Making a bootstrap see the offset charge of a Cooper-pair box with Josephson energy −6 cos φ − 3 sin 2φ

An island has H = 4(n − g)² + V in units of e²/2C, with V = −6 cos φ − 3 sin 2φ and offset charge g = 0.4. The phase has period 2π, and n = −i d/dφ counts Cooper pairs, with no cut-off. Bound the ground energy E₀.

Bounds, including those on ε and the shift, are rounded outwards (lower ones down, upper ones up). Gaps and percentages come from the printed numbers.

The charging energy is 4n² − 3.2n + 0.64. With u = exp(iφ), n − g has the same commutators as n, so squares alone can't prove more than the ground energy at g = 0. But charges are integers, which makes P = n(n − 1) nonnegative.

The bound that ignores the offset is min ε, where ε is the local energy of any exp F at g = 0. Take
  F = 0.58 cos φ + 0.15 sin 2φ
  ∂F = −0.58 sin φ + 0.3 cos 2φ
  ε = −0.8528 − 3.68 cos φ − 0.696 sin φ + 0.6728 cos 2φ − 0.6 sin 2φ + 0.696 sin 3φ − 0.18 cos 4φ
A sum of squares proves ε ≥ −4.09, so E₀ ≥ −4.09. With more harmonics,
  F = 0.99 cos φ + 0.27 sin φ − 0.04 cos 2φ + 0.08 sin 2φ − 0.01 sin 3φ
  ε = −2.1718 − 1.8768 cos φ + 0.3504 sin φ + 1.2068 cos 2φ − 0.532 sin 2φ − 0.4896 cos 3φ + 0.1872 sin 3φ − 0.006 cos 4φ − 0.17 sin 4φ + 0.0192 cos 5φ + 0.0096 sin 5φ − 0.0018 cos 6φ
Now ε ≥ −3.56, so E₀ ≥ −3.56.

Level L imposes ⟨O†O⟩ ≥ 0 on products of up to L of V's exponentials, or up to L − 1 and one charge, and ⟨O†PO⟩ ≥ 0 on products of up to L − 1. The duals are checked exactly. The gap is the distance to the best upper bound, relative to the shift E₀(g) − E₀(0) ≈ 0.0356.

L | free moments | lower bound without P | with P | gap | seconds
1 | 14 | −3.362 | −3.362 | 5.2 | 0.02
2 | 38 | −3.2172 | −3.1800 | 0.088 | 0.1
3 | 62 | −3.21261 | −3.176895 | 7.9×10⁻⁴ | 0.5
4 | 86 | −3.2124272 | −3.17686693 | 5.6×10⁻⁶ | 1

A trial state with |n| ≤ 30 gives E₀ ≤ −3.17686673. At g = 0, the last bound without P and a similar trial state put E₀(0) in [−3.2124272, −3.21242198], so the shift lies in [0.03555505, 0.03556047]. At level 2 the heaviest term with P is about 1.3 O†PO, with O ≈ 0.1 + i − 0.1u − 0.3iu + 0.1u⁻¹ − 0.3iu⁻¹ + 0.1iu⁻², rounded to tenths and without any smaller terms.

kept at level 3 (selected cases) | lower bound | part of the full gain
no P | −3.21261 | 0%
only ⟨P⟩ ≥ 0 | −3.21261 | 0%
⟨O†PO⟩ with up to one exponential | −3.17988 | 91.7%
everything | −3.17690 | 100%

The last optimum without P has ⟨n⟩ = g and ⟨n(n − 1)⟩ = 0.18, so ⟨P⟩ ≥ 0 by itself doesn't exclude it.

As the offset varies:

g | E₀, from level 3 and a trial state
0.1 | [−3.20907, −3.20873]
0.2 | [−3.19933, −3.19900]
0.3 | [−3.18694, −3.18683]
0.5 | [−3.173042, −3.173028]